Three strictly correlated electrons in a dot of 13 squares

In the continuous plane, the density ρ is constant on unit squares, listed with their lowest corners: A (3,0) 0.05, B (1,1) 0.2, C (2,1) 0.15, D (3,1) 0.1, E (1,2) 0.65, F (2,2) 0.3, G (3,2) 0.15, H (4,2) 0.1, J (0,3) 0.15, K (2,3) 0.55, L (3,3) 0.25, M (4,3) 0.1, P (2,4) 0.25. Pairs at distance d repel with w = 1/d. V is the least mean repulsion of any plan, a joint distribution of the 3 positions with density ρ.

Bounds on V are rounded outwards (lower ones down, upper ones up). Gaps come from the printed numbers.

With ∫rρ = (7.3, 8.5) and ∫r²ρ = 47.500, the mean d² of a pair is at most (47.500 − 125.54/3) ≈ 5.653, which would need a fixed centre of mass. As w is falling and convex in d², V ≥ 1.261.

A plan on cell centres becomes a continuous one, with the same distances, when all particles slide together across their cells. This one gives V ≤ 1.579:
probability | cells | d² | repulsion, rounded
0.05 | AEK | 8, 10, 2 | 0.354 + 0.316 + 0.707 = 1.377
0.15 | BFP | 2, 10, 4 | 0.707 + 0.316 + 0.500 = 1.523
0.05 | BKL | 5, 8, 1 | 0.447 + 0.354 + 1.000 = 1.801
0.1 | CEK | 2, 4, 2 | 0.707 + 0.500 + 0.707 = 1.914
0.05 | CEL | 2, 5, 5 | 0.707 + 0.447 + 0.447 = 1.601
0.1 | DEK | 5, 5, 2 | 0.447 + 0.447 + 0.707 = 1.601
0.05 | EGK | 4, 2, 2 | 0.500 + 0.707 + 0.707 = 1.914
0.1 | EGP | 4, 5, 5 | 0.500 + 0.447 + 0.447 = 1.394
0.1 | EHK | 9, 2, 5 | 0.333 + 0.707 + 0.447 = 1.487
0.1 | EKM | 2, 10, 4 | 0.707 + 0.316 + 0.500 = 1.523
0.15 | FJL | 5, 2, 9 | 0.447 + 0.707 + 0.333 = 1.487

For a lower bound, take any plan and round each coordinate up or down at random, independently and without bias, to a mesh of spacing h. That adds a variance of h²/6 on average, so if w″ ≤ κ the repulsion rises by at most κh²/6 for each pair and axis, or κh² in all. Lowering 1/d to (3c² − d²)/(2c³) for d < c makes κ = 2/c³. Whatever the plan, each cell's weight goes equally to its corners, giving node occupations m. So for any potential u on the nodes, the rounded plan costs at least the mesh bound, Σmu + min(repulsion − Σu), minimized over all their configurations. For h = 1 and c = 2.3, with an optimal u rounded:
y = 0, x = 3, 4: m = 0.0125, 0.0125; u = 0.078, 0
y = 1, x = 1, 2, 3, 4: m = 0.05, 0.0875, 0.075, 0.0375; u = 0.2, 0.303, 0.249, 0.152
y = 2, x = 1, 2, 3, 4, 5: m = 0.2125, 0.325, 0.175, 0.0875, 0.025; u = 0.379, 0.54, 0.497, 0.294, 0.078
y = 3, x = 0, 1, 2, 3, 4, 5: m = 0.0375, 0.2, 0.375, 0.3125, 0.15, 0.05; u = 0.16, 0.432, 0.603, 0.579, 0.37, 0.112
y = 4, x = 0, 1, 2, 3, 4, 5: m = 0.0375, 0.0375, 0.2, 0.2625, 0.0875, 0.025; u = 0.12, 0.299, 0.46, 0.452, 0.268, 0.061
y = 5, x = 2, 3: m = 0.0625, 0.0625; u = 0.223, 0.204
Rounded down, Σmu is 1.2711 and the minimum is −0.0003, with particles at (2, 2), (1, 3) and (4, 4).

Finer meshes, with upper bounds from sliding plans across cells of side h (the best of which stands for V in gap/V), give
h | nodes | c | mesh bound | κh², rounded up | V ≥ | V ≤ | gap/V | time
1 | 25 | 2.3 | 1.270 | 0.165 | 1.105 | 1.579 | 33% | 0.04 s
1/2 | 75 | 1.9 | 1.376 | 0.073 | 1.303 | 1.466 | 11% | 0.09 s
1/3 | 151 | 1.8 | 1.399 | 0.039 | 1.360 | 1.450 | 6.2% | 0.4 s
1/4 | 253 | 1.8 | 1.403 | 0.022 | 1.381 | 1.445 | 4.4% | 2 s
1/6 | 535 | 1.7 | 1.417 | 0.012 | 1.405 | 1.441 | 2.5% | 22 s

Averages over the finest plan (uncertified):
one electron in | the others' centre | nearest neighbour
A, around (3.5, 0.5) | (2.2, 3.0) | 2.8
B, around (1.5, 1.5) | (3.0, 3.4) | 1.8
C, around (2.5, 1.5) | (2.1, 3.3) | 1.9
D, around (3.5, 1.5) | (2.2, 3.2) | 2.2
E, around (1.5, 2.5) | (3.0, 3.0) | 1.7
F, around (2.5, 2.5) | (2.0, 3.3) | 1.7
G, around (3.5, 2.5) | (1.9, 3.2) | 1.9
H, around (4.5, 2.5) | (2.0, 2.9) | 2.4
J, around (0.5, 3.5) | (2.7, 2.8) | 2.2
K, around (2.5, 3.5) | (2.5, 2.3) | 1.7
L, around (3.5, 3.5) | (1.8, 2.4) | 1.7
M, around (4.5, 3.5) | (2.0, 2.5) | 2.3
P, around (2.5, 4.5) | (2.2, 2.4) | 2.0